The magnetization curve of the spin-(1, ½) Heisenberg two-leg ladder

Each cell n ∈ ℤ has spins aₙ and bₙ of lengths 1 and ½ (ħ = 1), and

H = H₀ − h Sᶻ_total, with H₀ = Σₙ [−aₙ·aₙ₊₁ − bₙ·bₙ₊₁ + aₙ·bₙ].

Bound M, the ground state's Sᶻ per cell, for h ≥ 0.

Bounds on energies, M and h are rounded outwards (lower ones down, upper ones up). Widths come from the printed bounds.

Let e(h) be the ground-state energy per cell. At h = 0.8, the translates of

K = −a₂·a₃ − 1.15 b₁·b₂ + 0.15 b₂·b₃ + 0.7 a₂·b₂ + 0.3 a₃·b₃ − 0.6 aᶻ₂ − 0.2 aᶻ₃ − 0.1 bᶻ₁ − 0.45 bᶻ₂ − 0.25 bᶻ₃

add up to H. The lowest sectors of K begin at −1.954 for total Sᶻ = −½ (18 states), −2.405 for ½ (18), −2.4062 for 3/2 (12) and −2.300 for 5/2 (5). So e(0.8) ≥ −2.407.

Below, L ≤ e comes in the same way from clusters of up to nine spins, with optimized weights. These are separate certificates, which are not printed, and L(0.8) = −2.376 improves on the bound from K. A matrix-product state with ⟨H₀⟩ ≤ ε and magnetization m (both rounded safely) gives e ≤ U = ε − hm, rounded up. Reversing all spins shows that M ≥ 0 for h > 0. A ground state at h is a trial state at h′, so (h′ − h)M ≤ U(h) − L(h′), and the best h′ on each side gives the last column. A cluster certificate proves M = 1.5 for h > 1.501.

h | ε | m | U | L | proved M
0 | −1.9616 | 0.5 | −1.9616 | −1.982 | within ±0.52
0.2 | −1.9616 | 0.5 | −2.0616 | −2.0712 | 0.39 to 0.53
0.4 | −1.9616 | 0.5 | −2.1616 | −2.172 | 0.452 to 0.536
0.6 | −1.9616 | 0.5 | −2.2616 | −2.273 | 0.476 to 0.572
0.8 | −1.9616 | 0.5 | −2.3616 | −2.376 | 0.48 to 0.67
1 | −1.7777 | 0.6984 | −2.4761 | −2.495 | 0.50 to 0.90
1.2 | −1.4882 | 0.9612 | −2.6416 | −2.656 | 0.73 to 1.15
1.4 | −1.0885 | 1.2678 | −2.8634 | −2.8715 | 1.03 to 1.44
1.6 | −0.75 | 1.5 | −3.15 | −3.15 | 1.5

The trial energy −1.9616 − 0.5h exceeds L(0) by at most 0.0204 and L(0.8) by at most 0.0144, so 0.5 − 0.0204/h ≤ M ≤ 0.5 + 0.0144/(0.8 − h) in between. For 0.2 ≤ h ≤ 0.6, this keeps M within 0.39 to 0.58, where 1/2 is 1/3 of saturation. The trial state at h = 0 has, averaged over n, ⟨aᶻₙ⟩ = 0.861, ⟨bᶻₙ⟩ = −0.361, ⟨aₙ·aₙ₊₁⟩ = 0.931, ⟨bₙ·bₙ₊₁⟩ = 0.217 and ⟨aₙ·bₙ⟩ = −0.814.

At h = 0.4, the rows 0.2 and 0.8 give (−2.0712 + 2.1616)/0.2 ≤ M ≤ (−2.1616 + 2.376)/0.4. That interval depends on the cluster (a run of sites in the order a₁, b₁, a₂, …) as follows.

best of up to three clusters of each length, by the sum of both L | L(0.2) | L(0.8) | M(0.4) | width, as a part of saturation | time
a₁…b₂ | −2.156 | −2.456 | 0.02 to 0.74 | 48% | 0.05 s
a₁…a₃ | −2.101 | −2.426 | 0.30 to 0.67 | 25% | 0.1 s
a₁…b₃ | −2.101 | −2.401 | 0.30 to 0.60 | 20% | 0.2 s
a₁…a₄ | −2.08 | −2.395 | 0.40 to 0.59 | 13% | 1 s
a₁…b₄ | −2.08 | −2.382 | 0.40 to 0.56 | 11% | 2 s
first table (up to 9 spins) | −2.0712 | −2.376 | 0.452 to 0.536 | 5.6% | 4 s

The rounded table can't prove an exactly flat plateau, but it limits how wide one can be. A state of magnetization M has ⟨H₀⟩ ≥ L + hM for every row of the first table. To be a ground state it must lie at or below every trial energy, which is possible only between the fields listed here for chosen values of M.

M | ⟨H₀⟩ ≥ | lowest h | highest h
0 | −1.982 | 0 | (−1.9616 + 1.982)/0.5 ≤ 0.05
1/2 | −1.9712 | 0 | (−1.7777 + 1.9712)/(0.6984 − 0.5) ≤ 0.98
1 | −1.456 | (−1.456 + 1.7777)/(1 − 0.6984) ≥ 1.06 | (−1.0885 + 1.456)/(1.2678 − 1) ≤ 1.38